Order of two Bloch levels at Γ in a body-centred cubic lattice with space group I4̄3d

A particle in the infinite continuum has H = −∇² + V, with

V = −0.5 C₁ − 0.6 C₂
C₁ = sin 2x cos y sin z + cyclic
C₂ = cos 2x sin y cos z + cyclic

Lengths are in units of a/2π and energies of (2πħ/a)²/2m, for a cube of side a. Reciprocal vectors G = (h, j, l) have integer entries with h + j + l even, and |G|² = h² + j² + l².

At Bloch vector k = (0, 0, 0), sector A is even under (x, y, z) → (x + π/2, z + π/2, y + π/2), and odd under (−x + 3π/2, −z + π/2, y + π/2). Sector B is odd under (x + π/2, −z + 3π/2, −y + π/2) and (−y + π/2, x + π/2, −z + 3π/2). Bound their lowest levels, E_A and E_B, and Δ = E_B − E_A. “+ cyclic” adds the two images, under x → y → z → x, of all the terms before it in its sum.

Bounds are rounded outwards (lower ones down, upper ones up). Percentages, and bounds on Δ for this V, come from the printed numbers.

Term by term V ≥ −(0.5×3 + 0.6×3) = −3.3, and subdividing the cell proves V ≥ v = −0.961.

Sector A has symmetrized waves of kinetic energy 2, 6, 6, …, of which 23 are needed.

function | kinetic energy t | mean square
f₁ = cos x cos y + sin x sin z | 2 | 1/2
f₂ = sin 2x sin y cos z | 6 | 1/8
f₃ = cos 2x cos y sin z | 6 | 1/8
f₄ = sin x cos 2y sin z − cos x cos y cos 2z | 6 | 1/4
f₅ = cos x sin 2y cos z − sin x sin y sin 2z | 6 | 1/4
f₆ = sin 2x cos 2y + sin 2x cos 2z | 8 | 1/2
f₇ = sin 2y sin 2z | 8 | 1/4
f₈ = cos 3x cos y − sin 3x sin z | 10 | 1/2
f₉ = cos x cos 3y − sin x sin 3z | 10 | 1/2
f₁₀ = cos 3y sin z + cos y sin 3z | 10 | 1/2
f₁₁ = sin 3x cos 2y sin z + cos 3x cos y cos 2z | 14 | 1/4
f₁₂ = cos 3x sin 2y cos z + sin 3x sin y sin 2z | 14 | 1/4
f₁₃ = sin 2x sin 3y cos z − sin 2x sin y cos 3z | 14 | 1/4
f₁₄ = cos 2x cos 3y sin z − cos 2x cos y sin 3z | 14 | 1/4
f₁₅ = cos x cos 3y cos 2z + sin x cos 2y sin 3z | 14 | 1/4
f₁₆ = sin x sin 3y sin 2z + cos x sin 2y cos 3z | 14 | 1/4
f₁₇ = sin 4x | 16 | 1/2
f₁₈ = cos 3x cos 3y + sin 3x sin 3z | 18 | 1/2
f₁₉ = sin 4x cos 2y − sin 4x cos 2z | 20 | 1/2
f₂₀ = cos 3x cos 3y cos 2z − sin 3x cos 2y sin 3z | 22 | 1/4
f₂₁ = sin 3x sin 3y sin 2z − cos 3x sin 2y cos 3z | 22 | 1/4
f₂₂ = cos 4x sin 2y sin 2z | 24 | 1/8
f₂₃ = sin 4x cos 2y cos 2z | 24 | 1/8

C₁f₁ = (1/4) f₁ + (1/2) f₂ + (1/4) f₄ + (1/2) f₇ − (1/4) f₈ + (1/4) f₁₁ + (1/4) f₁₃
C₂f₁ = (1/2) f₃ + (1/4) f₅ + (1/4) f₆ + (1/4) f₁₀ + (1/4) f₁₂ + (1/4) f₁₄
Vf₁ = −0.125 f₁ − 0.25 f₂ − 0.3 f₃ − 0.125 f₄ − 0.15 f₅ − 0.15 f₆ − 0.25 f₇ + 0.125 f₈ − 0.15 f₁₀ − 0.125 f₁₁ − 0.15 f₁₂ − 0.125 f₁₃ − 0.15 f₁₄
C₁f₃ = (1/8) f₅ + (1/8) f₁₂ − (1/8) f₁₆ + (1/8) f₁₇ + (1/8) f₁₉ + (1/8) f₂₁ − (1/8) f₂₃
C₂f₃ = (1/8) f₁ + (1/8) f₄ + (1/8) f₇ + (1/8) f₈ + (1/8) f₉ − (1/8) f₁₁ − (1/8) f₁₅ + (1/8) f₁₈ − (1/8) f₂₀ + (1/8) f₂₂
Vf₃ = −0.075 f₁ − 0.075 f₄ − 0.0625 f₅ − 0.075 f₇ − 0.075 f₈ − 0.075 f₉ + 0.075 f₁₁ − 0.0625 f₁₂ + 0.075 f₁₅ + 0.0625 f₁₆ − 0.0625 f₁₇ − 0.075 f₁₈ − 0.0625 f₁₉ + 0.075 f₂₀ − 0.0625 f₂₁ − 0.075 f₂₂ + 0.0625 f₂₃

So f₁ has energy θ = 2 − 0.125 = 1.875, and squared couplings (after normalization) w₂ = 0.25²/4 = 0.015625, w₃ = 0.3²/4 = 0.0225, w₄ = 0.125²/2 = 0.0078125, w₅ = 0.15²/2 = 0.01125, w₆ = 0.15² = 0.0225, w₇ = 0.25²/2 = 0.03125, w₈ = 0.125² = 0.015625, w₁₀ = 0.15² = 0.0225, w₁₁ = 0.125²/2 = 0.0078125, w₁₂ = 0.15²/2 = 0.01125, w₁₃ = 0.125²/2 = 0.0078125 and w₁₄ = 0.15²/2 = 0.01125. Orthogonal to f₁ and f₃, H ≥ t + v ≥ 6 − 0.961 = 5.039. So E = 1.8391 is a lower bound if the Schur complement of H − E on f₁ and f₃ is nonnegative. Each other function lowers that by at most the product of its couplings over t + v − E, which leaves 1/2 × [[a, b], [b, c]], with
a = 0.0359 − 0.0346875/3.1999 − 0.05375/5.1999 − 0.038125/7.1999 − 0.038125/11.1999 ≥ 0.00602
c = 1.040225 − (61/12800)/3.1999 − 0.0028125/5.1999 − 0.01125/7.1999 − (61/6400)/11.1999 − (1/256)/13.1999 − 0.005625/15.1999 − (1/256)/17.1999 − (61/12800)/19.1999 − (61/25600)/21.1999 ≥ 1.03452
|b| = |−0.075 − 0.009375/3.1999 − 0.009375/5.1999 + 0.009375/7.1999| ≤ 0.07844
As a > 0 and ac ≥ b², E_A ≥ 1.8391. From above, f₁ + u f₃ has energy (1.875 − 0.15 u + 1.5 u²)/(1 + 0.25 u²), and u = 0.073 gives E_A ≤ 1.8696.

Sector B starts at t = 2, 4, 10, …, of which nine are needed.

function | t | mean square
g₁ = sin(x + y) + sin(x − y) + cyclic | 2 | 3
g₂ = cos 2x + cos 2y + cos 2z | 4 | 3/2
g₃ = sin 3x cos y − cos 3x sin z + cyclic | 10 | 3/2
g₄ = cos 2x cos 2y cos 2z | 12 | 1/8
g₅ = sin 2x sin 2y sin 2z | 12 | 1/8
g₆ = sin 3x sin 2y cos z + cos 3x sin y sin 2z + cyclic | 14 | 3/4
g₇ = cos 3x cos 2y sin z + sin 3x cos y cos 2z + cyclic | 14 | 3/4
g₈ = sin 4x cos y sin z + cyclic | 18 | 3/8
g₉ = cos 4x sin y cos z + cyclic | 18 | 3/8

C₁g₁ = (1/2) g₁ + (1/2) g₃ + (3/2) g₅ − (1/2) g₇
C₂g₁ = (1/2) g₂ − (3/2) g₄ + (1/2) g₆
Vg₁ = −0.25 g₁ − 0.3 g₂ − 0.25 g₃ + 0.9 g₄ − 0.75 g₅ − 0.3 g₆ + 0.25 g₇
C₁g₂ = (1/2) g₆ + (1/2) g₈
C₂g₂ = (1/4) g₁ + (1/2) g₇ + (1/2) g₉
Vg₂ = −0.15 g₁ − 0.25 g₆ − 0.3 g₇ − 0.25 g₈ − 0.3 g₉

Here θ = 2 − 0.25 = 1.75, and w₂ = 0.3²/2 = 0.045, w₃ = 0.25²/2 = 0.03125, w₄ = 0.9²/24 = 0.03375, w₅ = 0.75²/24 = 0.0234375, w₆ = 0.3²/4 = 0.0225 and w₇ = 0.25²/4 = 0.015625. Keeping g₁ and g₂, with E = 1.7164 below 10 − 0.961:
a = 0.0336 − 0.03125/7.3226 − 0.0571875/9.3226 − 0.038125/11.3226 ≥ 0.01983
c = 1.1418 − 0.038125/11.3226 − 0.0190625/15.3226 ≥ 1.13718
b = −0.15
As a > 0 and ac ≥ b², E_B ≥ 1.7164. From above, g₁ + u g₂ has energy (1.75 − 0.3 u + 2 u²)/(1 + 0.5 u²), and u = 0.13 gives E_B ≤ 1.7302.

So far −0.1532 ≤ Δ ≤ −0.1089, which already puts B lower. Now let P project on a sector's n functions of least kinetic energy, listed above or not. Ritz's upper bound ignores the rest. Schur's lower bound keeps the couplings to them, but lowers V to −0.961 among them. Aronszajn's lowers W = V + 0.961 ≥ 0 to WP(PWP)⁻¹PW, and also bounds the second level, which Temple's inequality needs.

sector | n | Ritz (upper) | Schur | Aronszajn | Temple | (upper − best lower)/splitting | time
A | 1 | 1.875 | 1.838 | 1.839 | 1.815 | 29% | 4 ms
A | 5 | 1.861 | 1.841 | 1.842 | 1.827 | 15% | 5 ms
A | 16 | 1.844043 | 1.843997 | 1.843998 | 1.843841 | 0.036% | 7 ms
A | 40 | 1.8440013 | 1.8440001 | 1.8440001 | 1.8439927 | 0.00095% | 9 ms
B | 1 | 1.750 | 1.702 | 1.705 | 1.625 | 36% | 3 ms
B | 3 | 1.7265 | 1.7169 | 1.7171 | 1.6846 | 7.4% | 4 ms
B | 7 | 1.717808 | 1.717762 | 1.717762 | 1.717482 | 0.036% | 4 ms
B | 16 | 1.7177668 | 1.7177652 | 1.7177652 | 1.7177452 | 0.0013% | 4 ms

Hence −0.1262361 ≤ Δ ≤ −0.1262333, and B is lower. Among all the levels at this k (uncertified), E_A is shared by bands 6 to 8 and E_B is band 2.

First-order perturbation theory gives Δ = −0.125. Second order gives 1.875 − 0.0571875/4 − 0.05375/6 − 0.038125/8 − 0.038125/12 ≈ 1.84380 for A, which is provably too low, by about 0.16% of |Δ|. For B it gives 1.75 − 0.045/2 − 0.03125/8 − 0.0571875/10 − 0.038125/12 ≈ 1.71470, which is provably too low, by about 2.4% of |Δ|.

With λV in place of V, the two unrounded second-order sums predict Δ ≈ −0.125 λ − 0.004104 λ².

λ | predicted | certified Δ
−1 | 0.121 | [0.117, 0.118]
0.25 | −0.0315 | [−0.0315, −0.0314]
0.5 | −0.0635 | [−0.0632, −0.0631]
1 | −0.129 | [−0.127, −0.126]
2 | −0.266 | [−0.246, −0.245]
4 | −0.566 | [−0.436, −0.435]